Stability against breakup of charges (−1, −1, +3, −1, −1) of masses (5, 2, 1.5, 1, 1) in a plane

Five point charges move in a continuous plane, with H = Σ pᵢ²/2mᵢ + Σᵢ<ⱼ qᵢqⱼ/rᵢⱼ and ħ = 1. Particles 1 to 5 have charges −1, −1, +3, −1, −1 and masses 5, 2, 1.5, 1, 1. E is the bottom of the spectrum, at zero total momentum, with identical particles symmetric in space. Labels such as 13 name groups of particles. Is there a bound state, and by how much?

All bounds are rounded outwards (lower ones down, upper ones up). Percentages come from the printed numbers and, except the first trial function's, are rounded down.

By the HVZ theorem the continuum starts at the lowest breakup into two fragments. A trial energy proves binding only against lower bounds on those. A fragment with no attraction counts as 0, and a pair with attraction −g/r and ν = 1/mᵢ + 1/mⱼ has −2g²/ν. Triples are bounded below by a verified local energy (Barta) or by their pairs, and quadruples by a splitting into triples. Upper bounds come from Gaussians or from their own breakups. Rounded outwards:
13: g = 3, ν = 13/15, energy [−20.770, −20.769]
23: g = 3, ν = 7/6, energy [−15.429, −15.428]
34, 35: g = 3, ν = 5/3, energy −10.8
123: [−31.699, −31.591], at least 52% below its pair 13
134, 135: [−27.566, −27.465], at least 32% below its pair 13
234, 235: [−22.246, −22.177], at least 43% below its pair 23
345: [−18.038, −17.943], at least 66% below its pair 34
1234, 1235: [−35.448, −34.277]
1345: [−31.647, −30.801]
2345: [−26.367, −25.639]

The breakups, up to symmetry, are:
fragments | their charges | energy
1234 + 5 | 0, −1 | [−35.448, −34.277]
123 + 45 | +1, −2 | [−31.699, −31.591]
1345 + 2 | 0, −1 | [−31.647, −30.801]
134 + 25 | +1, −2 | [−27.566, −27.465]
2345 + 1 | 0, −1 | [−26.367, −25.639]
234 + 15 | +1, −2 | [−22.246, −22.177]
245 + 13 | −3, +2 | [−20.770, −20.769]
345 + 12 | +1, −2 | [−18.038, −17.943]
145 + 23 | −3, +2 | [−15.429, −15.428]
124 + 35 | −3, +2 | −10.8
1245 + 3 | −4, +3 | 0
The lowest is 1234 + 5.

A first trial function is exp(−Σ aᵢⱼrᵢⱼ²), with a₁₃ = 17, a₂₃ = 6.4, a₃₄ = a₃₅ = 0.31 and the rest zero. Its kinetic energy is Σaν ≈ (17 × 13/15 + 6.4 × 7/6 + 2 × 0.31 × 5/3) ≈ 23.2. Each ⟨1/r⟩ is √(2π/Ω), where Ω is the pair's resistance in a network of conductances aᵢⱼ: Ω₁₂ = 0.2151, Ω₁₃ = 0.05882, Ω₁₄ = Ω₁₅ = 3.285, Ω₂₃ = 0.1563, Ω₂₄ = Ω₂₅ = 3.382, Ω₃₄ = Ω₃₅ = 3.226, Ω₄₅ = 6.452. The potential energy is 5.405 − 3 × 10.34 + 2 × 1.383 − 3 × 6.340 + 2 × 1.363 − 6 × 1.396 + 0.9868 ≈ −46.5. The total, about −23.3, is 34% short of −35.448.

Sums of such Gaussians, symmetrized and with every aᵢⱼ locally optimized as a random search adds terms, under a growing cap on their widths, give in ball arithmetic the upper bounds U. Margins are relative, and rounded down.
Gaussians | U | margin below −35.448 | below −34.277 (no proof) | seconds
1 | −25.7 | −27.5% | −25.1% | 0.05
4 | −32.2 | −9.17% | −6.06% | 0.2
12 | −34.1 | −3.81% | −0.517% | 0.8
35 | −34.649 | −2.26% | 1.08% | 2.3
100 | −34.764 | −1.93% | 1.42% | 6.5
300 | −34.787 | −1.87% | 1.48% | 34

The best U is 0.51 below the fragments' own upper bound, but two upper bounds prove nothing. Binding stays unproved until 1234 + 5 can be shown to lie above −34.787. A separate splitting of H into triples gives E ≥ −37.70, so the binding energy is at most 3.43.

In the last trial state (⟨1/r⟩ is rounded so as to raise the energy, and ⟨r⟩ is uncertified):
pairs | qᵢqⱼ | ⟨1/r⟩ | ⟨r⟩ | ⟨r⟩ of the pair alone
12 | +1 | 6.6631 | 0.251 | –
13 | −3 | 13.439 | 0.150 | 0.144
14, 15 | +1 | 3.1670 | 0.664 | –
23 | −3 | 9.0201 | 0.229 | 0.194
24, 25 | +1 | 2.7436 | 0.705 | –
34, 35 | −3 | 3.7257 | 0.656 | 0.278
45 | +1 | 1.6766 | 1.03 | –